Pairing of 24 active electrons in levels of a periodic 3×3×3 tight-binding lattice: quasi-spin bounds

The model keeps four levels at ε = 0, 3, 6, 9 (in model units), with room for 1, 6, 12, 8 time-reversed pairs. Of the 24 electrons, one in level 2 and one in level 4 stay unpaired (seniority 2), and their fixed energy 12 is left out. With p_j pairs in level j, and S₊ = Σ S_j₊ creating a pair in any state,
H = 6 p₂ + 12 p₃ + 18 p₄ − G S₊S₋, G = 0.2.
Bound the lowest energy E in this sector.

Bounds are rounded outwards (lower ones down, upper ones up), and the terms that go into them to the safe side. Gaps come from the printed numbers, unless stated otherwise.

Blocking leaves Ω = 1, 5, 12, 7 places for 11 pairs. The levels are quasi-spins 1/2, 5/2, 6, 7/2, with S_j₊S_j₋ = p_j(Ω_j − p_j + 1). The Fermi sea p = (1, 5, 5, 0) gives E ≤ 90 − 0.2·(1·1 + 5·1 + 5·8) = 80.8. The total quasi-spin is ≤ 25/2, so its Casimir gives S₊S₋ ≤ 11·15 = 165 and E ≥ 90 − 0.2·165 = 57. The state φ that attains 165 fills each level to 11/25, and has energy (11/25)·300 − 33 ≤ 99.00.

Schur complement. The state φ draws 11 of 25 places without replacement, so its energy variance is (11·14/24)·[4176/25 − (300/25)²] ≤ 147.84. Orthogonal to φ the quasi-spin is ≤ 23/2, so S₊S₋ ≤ 10·14 and H ≥ 90 − 0.2·140 = 62. The lower root of (99 − E)(62 − E) = 147.84 gives E ≥ 58.36.

Cauchy–Schwarz. Here the hole ordering S₊S₋ = S₋S₊ − 3 does better. With weights w = 0.02, 0.17, 0.57, 0.24 of sum 1, S₋S₊ ≤ Σ S_j₋S_j₊/w_j, so H ≥ Σ f_j(p_j) + 0.6 with convex f_j:
f₁ = −(0.2/0.02)(p + 1)(1 − p), increments 10.00
f₂ = 6 p − (0.2/0.17)(p + 1)(5 − p), increments 2.47, 4.82, 7.18, 9.53, 11.88
f₃ = 12 p − (0.2/0.57)(p + 1)(12 − p), increments 8.49, 9.19, 9.89, 10.60, …, 16.21
f₄ = 18 p − (0.2/0.24)(p + 1)(7 − p), increments 13.83, 15.50, 17.17, 18.83, 20.50, 22.17, 23.83
The 11 smallest increments end at 11.88 (next: 12.00) and give p = (1, 5, 5, 0), so E ≥ 0 + 30 + 45.263 − 5.834 + 0.6 ≥ 70.02.

Two-level pieces. Write H as a sum of three pieces, each with one step of the spectrum and a share of G, so that E is at least the sum of their minima. With q pairs above level k, a piece is tridiagonal in q, for two quasi-spins that Perron–Frobenius makes maximal.
k | piece | quasi-spins | q | lowest ≥
1 | 6 q − 0.002 S₊S₋ | 1/2, 12 | 10 to 11 | 59.697
2 | 6 q − 0.114 S₊S₋ | 3, 19/2 | 5 to 11 | 19.376
3 | 6 q − 0.084 S₊S₋ | 9, 7/2 | 0 to 7 | −8.202
Piece 1 has diagonal (59.698, 65.692) and off-diagonal −0.002·(√154). Shifted by −59.697, its pivots are 0.00100, 5.4 > 0.
Piece 2 has diagonal (20.766, 25.284, 30.258, 35.688, 41.574, 47.916, 54.714) and off-diagonal −0.114·(√504, √910, √1152, √1188, √1000, √594). Shifted by −19.376, its pivots are 1.39, 1.20, 0.992, 1.22, 9.53, 27.2, 35 > 0.
Piece 3 has diagonal (−7.392, −2.148, 3.432, 9.348, 15.6, 22.188, 29.112, 36.372) and off-diagonal −0.084·(√616, √1080, √1350, √1408, √1260, √936, √490). Shifted by 8.202, its pivots are 0.810, 0.688, 0.557, 0.449, 1.65, 25.0, 37.0, 44 > 0.
Summing all three, E ≥ 70.87.

Barta. No off-diagonal element of H is positive, so E is at least the least local energy Hψ/ψ of any ψ > 0. With the amplitude Π x_j^p_j on each placement of the 11 pairs, Hψ/ψ = Σ 2ε_j p_j − G[11 + (Σ p_j/x_j)(Σ (Ω_j − p_j) x_j)]. For x = 1, 0.911, 0.3013, 0.1444, the five lowest of the 92 fillings p and the highest are
(1, 5, 5, 0): 90 − 0.2·(11 + 23.084·3.1199) ≥ 73.39
(1, 0, 3, 7): 162 − 0.2·(11 + 59.434·7.2667) ≥ 73.42
(0, 0, 4, 7): 174 − 0.2·(11 + 61.753·7.9654) ≥ 73.42
(1, 0, 4, 6): 156 − 0.2·(11 + 55.828·7.1098) ≥ 74.41
(1, 4, 6, 0): 96 − 0.2·(11 + 25.305·3.7296) ≥ 74.92
(0, 5, 0, 6): 138 − 0.2·(11 + 47.04·4.76) ≥ 91.01
So E ≥ 73.39.

The projected BCS state (S₁₊ + 0.53 S₂₊ + 0.15 S₃₊ + 0.047 S₄₊)¹¹|blocked⟩/11! has a squared norm of about 1.99×10⁻⁸, the t¹¹ coefficient of (1 + t) (1 + 0.2809 t)⁵ (1 + 0.0225 t)¹² (1 + 0.002209 t)⁷. It has ⟨p⟩ ≈ 0.974, 4.56, 5.04, 0.427 and, from unrounded values, Σ 2ε_j⟨p_j⟩ ≤ 95.5396 and ⟨S₊S₋⟩ ≥ 97.0276, so E ≤ 95.5396 − 0.2·97.0276 ≤ 76.135. Barta's least and greatest local energies Hψ/ψ for a converged ψ > 0 (92 components, 10 ms) give 76.100 ≤ E ≤ 76.101, with ⟨p⟩ ≈ 0.974, 4.57, 5.02, 0.436. That upper bound is a gain of 4.699 on the sea, of which this projected state misses 0.72%.

The column G = 0.2 gives the gap from each lower bound above to 76.101, as a share of that gain. The other two use their own gains, and retuned, unrounded bounds.
method | G = 0.05 | G = 0.2 | G = 0.8 | time
Casimir | 2374% | 406% | 57% | <1 ms
Schur | 3248% | 378% | 33% | <1 ms
Cauchy–Schwarz | 696% | 129% | 42% | 80 ms
two-level pieces | 721% | 111% | 7.7% | 30 ms
Barta | 218% | 58% | 4.0% | 40 ms